H₆⁵⁺ as a triangle with its edges' midpoints: a two-sided bound from Temple's inequality, with the next level bounded by Sturmians

An electron moves around these fixed nuclei, with positions (x, y, z) in bohr:
  1: charge 1 at (0.808, 0, 0)
  2: charge 1 at (−0.404, 0.7, 0)
  3: charge 1 at (−0.404, −0.7, 0)
  4: charge 1 at (0.202, 0.35, 0)
  5: charge 1 at (−0.404, 0, 0)
  6: charge 1 at (0.202, −0.35, 0)
E is the ground-state energy. In atomic units, without the constant repulsion between the nuclei, H = −∇²/2 + V, where V is the sum over the nuclei of −(charge)/(distance from the nucleus). Write Δ for ∇².
A variational calculation with many Gaussians gives E ≈ −6.490 (computed). It guides the search, but the proof does not rely on it. The task is to bound E from both sides, without a basis set. Proved bounds are rounded outwards at each step, and the window comes from the printed bounds.

Let E₁ be the next level among states that are even in y and z, as the lowest one is. On these states (H − E)(H − E₁) ≥ 0, as no level lies between. For a trial state with mean ⟨H⟩ < E₁ and variance σ² = ⟨H²⟩ − ⟨H⟩², that gives
  ⟨H⟩ − σ²/(E₁ − ⟨H⟩) ≤ E ≤ ⟨H⟩ (Temple's inequality).
E₁ may be replaced by a proved lower bound that is still above ⟨H⟩, but not by a variational estimate, which is too high. So first bound E₁ from below.

Let T = (k² − ∇²)/2. By the Birman–Schwinger principle, H has as many levels below −k²/2 as −kT⁻¹V has eigenvalues above k. For one nucleus of charge Z, that operator's eigenvalues are Z/n, and its eigenfunctions are the Sturmians of shell n, which are hydrogen-like orbitals that all have the exponent k. Keep the shells n ≤ N on each nucleus, and raise its other eigenvalues to Z/(N + 1). In the inner product ⟨f|T|g⟩, that gives
  −kT⁻¹V ≤ C + F,
where the number C is the sum of Z/(N + 1) over the nuclei, and F is the sum of Z(1/n − 1/(N + 1)) times the projection on each shell that is kept. F has finite rank, so its eigenvalues are those of a small matrix of the Sturmians' overlaps. These are polynomials times exponentials, such as (1 + kR) exp(−kR) for two 1s Sturmians a distance R apart. If C plus F's second largest eigenvalue on these states is at most k, then E₁ ≥ −k²/2. Each step tries one more shell on each group of nuclei, up to N = 3, and keeps the best if it gains enough. Here are the smallest such k, rounded up, as shells are added, where N is listed for the groups of nuclei {1, 2, 3} and {4, 5, 6}:
  N | size of the matrix | C | k | F's two largest eigenvalues | −k²/2, rounded down
  1, 1 | 4 | 3.000 | 3.55 | 1.015, 0.543 | −6.4
  2, 1 | 9 | 2.500 | 3.21 | 1.413, 0.703 | −5.2 (kept)
  1, 2 | 9 | 2.500 | 3.3 | 1.505, 0.793 | −5.5
  3, 1 | 19 | 2.250 | 3.1 | 1.683, 0.841 | −4.9
  2, 2 | 14 | 2.000 | 2.98 | 1.964, 0.970 | −4.5 (kept)
  3, 2 | 24 | 1.750 | 2.9 | 2.238, 1.139 | −4.3 (kept)
  2, 3 | 24 | 1.750 | 2.94 | 2.228, 1.190 | −4.4
One more step, not shown, raises the bound by less than 5% of its distance from the computed E, so it is not kept. At k = 2.9, the condition was verified in interval arithmetic, which proves E₁ ≥ −4.3.

Terms that are alike share a coefficient, and are written as sums:
  Σ is over all the nuclei
  Σ_A is over nuclei 1, 2 and 3
  Σ_B is over nuclei 4, 5 and 6
  Σ_K is over the pairs (1, 4), (1, 6), (2, 4), (2, 5), (3, 5) and (3, 6), 0.70 apart
  Σ_L is over the pairs (4, 5), (4, 6) and (5, 6), 0.70 apart
  Σ_T is over the triples (1, 4, 6), (2, 4, 5) and (3, 5, 6)
  Σ_U is over the triple (4, 5, 6)
Inside a sum, a, b and d are the electron's distances from the first, second and third nucleus. So |∇a| = 1 and Δa = 2/a, and c = ∇a·∇b is the cosine of the angle between the directions to the two nuclei. Also r² = x² + y² + z².

Now take ψ = P, with P a combination of Slater-like functions, so that Hψ = VP − ΔP/2. The variance is the mean square of Hψ/ψ − ⟨H⟩, the deviation of the local energy. The tables of regions show where that is large, but do not steer the search. Each round scans a fixed list of functions, with exponents and constants sized from the variational calculation, skipping any that are nearly combinations of those in use. Of the candidates that do not raise ⟨H⟩ too far, it keeps the one that gives the least σ². The others shown are sampled afterwards, favouring a low σ² or ⟨H⟩ but leaving out near-ties with the one kept. These rounds are only computed, and the last state is then treated rigorously.

Using the computed E, draw an exponent at random near 0.9√(−2E), and round it. Start with equal orbitals on all the nuclei, P = Σ(exp(−3.1a)).
Then ⟨H⟩ ≈ −6.20 and σ² ≈ 9.3. Temple's correction is about 9.3/1.9 ≈ 4.9.

Round 1. The variance comes from these regions:
  region | probability | share of σ² | mean deviation there
  within 0.2 of nucleus 1, 2 or 3 | 4% | 54% | 7
  within 0.2 of nucleus 4, 5 or 6 | 7% | 30% | 3
  in between | 86% | 16% | −0.6
  over 1 from every nucleus | 3% | under 0.5% | −0.14
Some of the candidates have these Laplacians:
  f = Σ_L((a² − b²) exp(−10a) + (b² − a²) exp(−10b)), Δf = Σ_L((−60a + 20b²/a + 100a² − 100b² + 40bc) exp(−10a) + (20a²/b − 60b − 100a² + 40ac + 100b²) exp(−10b)).
  f = Σ_K((a² − b²) exp(−6a)), Δf = Σ_K((−36a + 12b²/a + 36a² − 36b² + 24bc) exp(−6a)).
  f = Σ_K((b² − a²) exp(−6b)), Δf = Σ_K((12a²/b − 36b − 36a² + 24ac + 36b²) exp(−6b)).
  f = Σ_B(a exp(−6a)), Δf = Σ_B((2/a − 24 + 36a) exp(−6a)).
  f = exp(−3.1√(1 + r²)), Δf = (9.61r²/(1 + r²) + 3.1r²/((1 + r²)√(1 + r²)) − 9.3/√(1 + r²)) exp(−3.1√(1 + r²)).
With the coefficients that minimize σ² for each of the 86 candidates, the results include:
  function | its coefficient | ⟨H⟩ | σ²
  Σ_L((a² − b²) exp(−10a) + (b² − a²) exp(−10b)) | 0.24 | −6.223 | 6.63
  Σ_K((a² − b²) exp(−6a)) | 0.43 | −6.348 | 4.55
  Σ_K((b² − a²) exp(−6b)) | 0.33 | −6.183 | 6.87
  Σ_B(a exp(−6a)) | 2.7 | −6.308 | 5.27
  exp(−3.1√(1 + r²)) | 49 | −6.406 | 0.616
  Σ_T(exp(−1.1a − 1.1b − 1.1d)) | 65 | −6.473 | 0.243
Keep Σ_T(exp(−1.1a − 1.1b − 1.1d)). Rounded, P = Σ(exp(−3.1a)) + 60 Σ_T(exp(−1.1a − 1.1b − 1.1d)).
Then ⟨H⟩ ≈ −6.47 and σ² ≈ 0.24. Temple's correction is about 0.24/2.2 ≈ 0.11.

Round 2. The variance comes from these regions:
  region | probability | share of σ² | mean deviation there
  within 0.2 of nucleus 1, 2 or 3 | 3% | 10% | 0.8
  within 0.2 of nucleus 4, 5 or 6 | 7% | 4% | 0.22
  in between | 88% | 85% | −0.03
  over 1 from every nucleus | 2% | 1% | −0.25
Some of the candidates have these Laplacians:
  f = Σ_B(a exp(−10a)), Δf = Σ_B((2/a − 40 + 100a) exp(−10a)).
  f = Σ_K((b² − a²) exp(−10b)), Δf = Σ_K((20a²/b − 60b − 100a² + 40ac + 100b²) exp(−10b)).
  f = Σ_K(exp(−3a − 3b)), Δf = Σ_K((−6/a − 6/b + 18 + 18c) exp(−3a − 3b)).
With the coefficients that minimize σ² for each of the 85 candidates, the results include:
  function | its coefficient | ⟨H⟩ | σ²
  Σ_B(a exp(−10a)) | no gain (meaning under about 1%)
  Σ_K((b² − a²) exp(−10b)) | no gain
  Σ_K(exp(−3a − 3b)) | −3.4 | −6.484 | 0.0669
  exp(−3.1√(1 + r²)) | 52 | −6.483 | 0.0768
  Σ_L(exp(−3.1b)/(2 + a) + exp(−3.1a)/(2 + b)) | no gain
Keep Σ_K(exp(−3a − 3b)). Rounded, P = Σ(exp(−3.1a)) + 14 Σ_T(exp(−1.1a − 1.1b − 1.1d)) − 3.4 Σ_K(exp(−3a − 3b)).
Then ⟨H⟩ ≈ −6.484 and σ² ≈ 0.067. Temple's correction is about 0.067/2.2 ≈ 0.030.

Round 3. The variance comes from these regions:
  region | probability | share of σ² | mean deviation there
  within 0.2 of nucleus 1, 2 or 3 | 2% | 11% | 0.2
  within 0.2 of nucleus 4, 5 or 6 | 7% | 6% | −0.04
  in between | 88% | 82% | within ±0.005
  over 1 from every nucleus | 3% | 1% | −0.08
Some of the candidates have these Laplacians:
  f = Σ_B(a exp(−3.1a)), Δf = Σ_B((2/a − 12.4 + 9.61a) exp(−3.1a)).
  f = Σ_L(exp(−0.62a − 2.48b) + exp(−2.48a − 0.62b)), Δf = Σ_L((−1.24/a − 4.96/b + 0.3844(17 + 8c)) exp(−0.62a − 2.48b) + (−4.96/a − 1.24/b + 0.3844(17 + 8c)) exp(−2.48a − 0.62b)).
  f = Σ_B(exp(−3.1a)), Δf = Σ_B((9.61 − 6.2/a) exp(−3.1a)).
With the coefficients that minimize σ² for each of the 84 candidates, the results include:
  function | its coefficient | ⟨H⟩ | σ²
  Σ_B(a exp(−3.1a)) | 0.20 | −6.4834 | 0.0657
  Σ_L(exp(−0.62a − 2.48b) + exp(−2.48a − 0.62b)) | 0.18 | −6.4848 | 0.0620
  Σ_B(exp(−3.1a)) | 0.18 | −6.4846 | 0.0626
  Σ_U((a + b + d) exp(−1.1a − 1.1b − 1.1d)) | 2.9 | −6.4846 | 0.0427
Keep Σ_U((a + b + d) exp(−1.1a − 1.1b − 1.1d)). Rounded, P = Σ(exp(−3.1a)) + 13 Σ_T(exp(−1.1a − 1.1b − 1.1d)) − 2.4 Σ_K(exp(−3a − 3b)) + 3 Σ_U((a + b + d) exp(−1.1a − 1.1b − 1.1d)).
Then ⟨H⟩ ≈ −6.485 and σ² ≈ 0.043. Temple's correction is about 0.043/2.2 ≈ 0.020.

Round 4. The variance comes from these regions:
  region | probability | share of σ² | mean deviation there
  within 0.2 of nucleus 1, 2 or 3 | 2% | 6% | 0.11
  within 0.2 of nucleus 4, 5 or 6 | 7% | 9% | −0.19
  in between | 88% | 81% | within ±0.005
  over 1 from every nucleus | 3% | 4% | 0.19
Some of the candidates have these Laplacians:
  f = Σ_A(exp(−3.1a)/(2 + a)), Δf = Σ_A((−6.2/(a(2 + a)) + 9.61/(2 + a) − 2/(a(2 + a)²) + 6.2/(2 + a)² + 2/(2 + a)³) exp(−3.1a)).
  f = Σ_K(exp(−3.1a)/(2 + b)), Δf = Σ_K((−6.2/(a(2 + b)) + 9.61/(2 + b) − 2/(b(2 + b)²) + 6.2c/(2 + b)² + 2/(2 + b)³) exp(−3.1a)).
  f = Σ_K((a + b) exp(−1.55a − 1.55b)), Δf = Σ_K((2/a − 3.1(a + b)/a + 2/b − 3.1(a + b)/b − 6.2(1 + c) + 4.805(1 + c)(a + b)) exp(−1.55a − 1.55b)).
  f = Σ_L(ab exp(−3a − 3b)), Δf = Σ_L((2a/b + 2b/a − 6a(2 + c) − 6b(2 + c) + 2c + 18ab(1 + c)) exp(−3a − 3b)).
  f = Σ_K(exp(−2.48a − 0.62b)), Δf = Σ_K((−4.96/a − 1.24/b + 0.3844(17 + 8c)) exp(−2.48a − 0.62b)).
With the coefficients that minimize σ² for each of the 83 candidates, the results include:
  function | its coefficient | ⟨H⟩ | σ²
  Σ_A(exp(−3.1a)/(2 + a)) | −0.26 | −6.4851 | 0.0397
  Σ_U(exp(−1.1a − 1.1b − 1.1d)) | 5.6 | −6.4877 | 0.0177
  Σ_K(exp(−3.1a)/(2 + b)) | −0.24 | −6.4855 | 0.0379
  Σ_K((a + b) exp(−1.55a − 1.55b)) | −0.64 | −6.4884 | 0.0248
  Σ_L(ab exp(−3a − 3b)) | no gain
  Σ_K(exp(−2.48a − 0.62b)) | −0.20 | −6.4864 | 0.0340
Keep Σ_U(exp(−1.1a − 1.1b − 1.1d)). Rounded, P = Σ(exp(−3.1a)) + 10 Σ_T(exp(−1.1a − 1.1b − 1.1d)) − Σ_K(exp(−3a − 3b)) + 5 Σ_U((a + b + d) exp(−1.1a − 1.1b − 1.1d)) + 6 Σ_U(exp(−1.1a − 1.1b − 1.1d)).
Then ⟨H⟩ ≈ −6.4878 and σ² ≈ 0.018. Temple's correction is about 0.018/2.2 ≈ 0.0082.

Round 5. The variance comes from these regions:
  region | probability | share of σ² | mean deviation there
  within 0.2 of nucleus 1, 2 or 3 | 2% | 7% | −0.16
  within 0.2 of nucleus 4, 5 or 6 | 7% | 13% | 0.06
  in between | 88% | 62% | −0.01
  over 1 from every nucleus | 3% | 18% | 0.30
Some of the candidates have these Laplacians:
  f = Σ_K(ab exp(−3a − 3b)), Δf = Σ_K((2a/b + 2b/a − 6a(2 + c) − 6b(2 + c) + 2c + 18ab(1 + c)) exp(−3a − 3b)).
  f = Σ_L(exp(−3.1a − 1.55b) + exp(−1.55a − 3.1b)), Δf = Σ_L((−6.2/a − 3.1/b + 2.4025(5 + 4c)) exp(−3.1a − 1.55b) + (−3.1/a − 6.2/b + 2.4025(5 + 4c)) exp(−1.55a − 3.1b)).
  f = Σ_B(a² exp(−6a)), Δf = Σ_B((6 − 36a + 36a²) exp(−6a)).
  f = r² exp(−3.1√(0.3 + r²)), Δf = (6 + 9.61r⁴/(0.3 + r²) + 3.1r⁴/((0.3 + r²)√(0.3 + r²)) − 21.7r²/√(0.3 + r²)) exp(−3.1√(0.3 + r²)).
  f = Σ_K(ab exp(−1.55a − 1.55b)), Δf = Σ_K((2a/b + 2b/a − 3.1a(2 + c) − 3.1b(2 + c) + 2c + 4.805ab(1 + c)) exp(−1.55a − 1.55b)).
With the coefficients that minimize σ² for each of the 80 candidates, the results include:
  function | its coefficient | ⟨H⟩ | σ²
  Σ_K((b² − a²) exp(−6b)) | 0.081 | −6.4877 | 0.0161
  Σ_K(ab exp(−3a − 3b)) | 7.4 | −6.4882 | 0.0125
  Σ_L(exp(−3.1a − 1.55b) + exp(−1.55a − 3.1b)) | −0.37 | −6.4879 | 0.0144
  Σ_B(a² exp(−6a)) | 3.1 | −6.4881 | 0.0145
  r² exp(−3.1√(0.3 + r²)) | −4.3 | −6.4893 | 0.00781
  Σ_K(ab exp(−1.55a − 1.55b)) | −0.58 | −6.4892 | 0.00998
Keep r² exp(−3.1√(0.3 + r²)). Rounded, P = Σ(exp(−3.1a)) + 8 Σ_T(exp(−1.1a − 1.1b − 1.1d)) − 0.8 Σ_K(exp(−3a − 3b)) + 6.6 Σ_U((a + b + d) exp(−1.1a − 1.1b − 1.1d)) + 4.4 Σ_U(exp(−1.1a − 1.1b − 1.1d)) − 4.3r² exp(−3.1√(0.3 + r²)).
Then ⟨H⟩ ≈ −6.4893 and σ² ≈ 0.0079. Temple's correction is about 0.0079/2.2 ≈ 0.0036.

Round 6. The variance comes from these regions:
  region | probability | share of σ² | mean deviation there
  within 0.2 of nucleus 1, 2 or 3 | 2% | 18% | −0.12
  within 0.2 of nucleus 4, 5 or 6 | 7% | 5% | 0.01
  in between | 88% | 75% | within ±0.005
  over 1 from every nucleus | 3% | 2% | 0.02
Some of the candidates have these Laplacians:
  f = z² exp(−6√(0.3 + r²)), Δf = (2 + 36r²z²/(0.3 + r²) + 6r²z²/((0.3 + r²)√(0.3 + r²)) − 42z²/√(0.3 + r²)) exp(−6√(0.3 + r²)).
  f = Σ_K((a − b)² exp(−1.55a − 1.55b)), Δf = Σ_K((4(a − b)/a − 3.1(a − b)²/a − 4(a − b)/b − 3.1(a − b)²/b + 4(1 − c) + 4.805(1 + c)(a − b)²) exp(−1.55a − 1.55b)).
  f = r² exp(−3.1√(1 + r²)), Δf = (6 + 9.61r⁴/(1 + r²) + 3.1r⁴/((1 + r²)√(1 + r²)) − 21.7r²/√(1 + r²)) exp(−3.1√(1 + r²)).
With the coefficients that minimize σ² for each of the 77 candidates, the results include:
  function | its coefficient | ⟨H⟩ | σ²
  z² exp(−6√(0.3 + r²)) | −15 | −6.48934 | 0.00742
  Σ_K((a − b)² exp(−1.55a − 1.55b)) | −0.93 | −6.48942 | 0.00585
  r² exp(−3.1√(1 + r²)) | 4.3 | −6.48929 | 0.00763
  Σ_K((a + b) exp(−1.55a − 1.55b)) | 0.44 | −6.48925 | 0.00676
  Σ_T(abd exp(−1.1a − 1.1b − 1.1d)) | no gain
Keep Σ_K((a − b)² exp(−1.55a − 1.55b)). Rounded, P = Σ(exp(−3.1a)) + 1.9 Σ_T(exp(−1.1a − 1.1b − 1.1d)) − 0.26 Σ_K(exp(−3a − 3b)) + 2.7 Σ_U((a + b + d) exp(−1.1a − 1.1b − 1.1d)) + 3.6 Σ_U(exp(−1.1a − 1.1b − 1.1d)) − 2r² exp(−3.1√(0.3 + r²)) − 0.93 Σ_K((a − b)² exp(−1.55a − 1.55b)).
Then ⟨H⟩ ≈ −6.4894 and σ² ≈ 0.0059. Temple's correction is about 0.0059/2.2 ≈ 0.0027.

Round 7. The variance comes from these regions:
  region | probability | share of σ² | mean deviation there
  within 0.2 of nucleus 1, 2 or 3 | 2% | 28% | −0.12
  within 0.2 of nucleus 4, 5 or 6 | 7% | 10% | −0.04
  in between | 88% | 60% | 0.01
  over 1 from every nucleus | 3% | 2% | 0.01
Some of the candidates have these Laplacians:
  f = Σ_B(exp(−3.1a)/(2 + a)), Δf = Σ_B((−6.2/(a(2 + a)) + 9.61/(2 + a) − 2/(a(2 + a)²) + 6.2/(2 + a)² + 2/(2 + a)³) exp(−3.1a)).
  f = Σ_L(exp(−1.55a − 1.55b)), Δf = Σ_L((−3.1/a − 3.1/b + 4.805(1 + c)) exp(−1.55a − 1.55b)).
  f = Σ_K(exp(−5a − 5b)), Δf = Σ_K((−10/a − 10/b + 50 + 50c) exp(−5a − 5b)).
With the coefficients that minimize σ² for each of the 75 candidates, the results include:
  function | its coefficient | ⟨H⟩ | σ²
  Σ_B(exp(−3.1a)/(2 + a)) | no gain
  Σ_K(ab exp(−3a − 3b)) | 2.1 | −6.48944 | 0.00487
  Σ_L(exp(−3.1b)/(2 + a) + exp(−3.1a)/(2 + b)) | no gain
  Σ_L(exp(−1.55a − 1.55b)) | no gain
  Σ_B(a exp(−6a)) | 0.081 | −6.48943 | 0.00551
  Σ_K(exp(−5a − 5b)) | −1.0 | −6.48948 | 0.00465
Keep Σ_K(exp(−5a − 5b)). Rounded, P = Σ(exp(−3.1a)) + Σ_T(exp(−1.1a − 1.1b − 1.1d)) + 0.34 Σ_K(exp(−3a − 3b)) + 2.7 Σ_U((a + b + d) exp(−1.1a − 1.1b − 1.1d)) + 4 Σ_U(exp(−1.1a − 1.1b − 1.1d)) − 1.8r² exp(−3.1√(0.3 + r²)) − Σ_K((a − b)² exp(−1.55a − 1.55b)) − Σ_K(exp(−5a − 5b)).
Then ⟨H⟩ ≈ −6.4895 and σ² ≈ 0.0048. Temple's correction is about 0.0048/2.2 ≈ 0.0022.
One more round still finds a gain, but only seven rounds were planned, so stop here.

For the last state kept, integration with interval arithmetic on boxes, with separate bounds at the nuclei and far away, gives −6.48965 ≤ ⟨H⟩ ≤ −6.48929 and σ² ≤ 0.00480. Temple's correction is at most 0.00480/2.18 ≤ 0.00221, which proves −6.49186 ≤ E ≤ −6.48929, a window of 0.0026.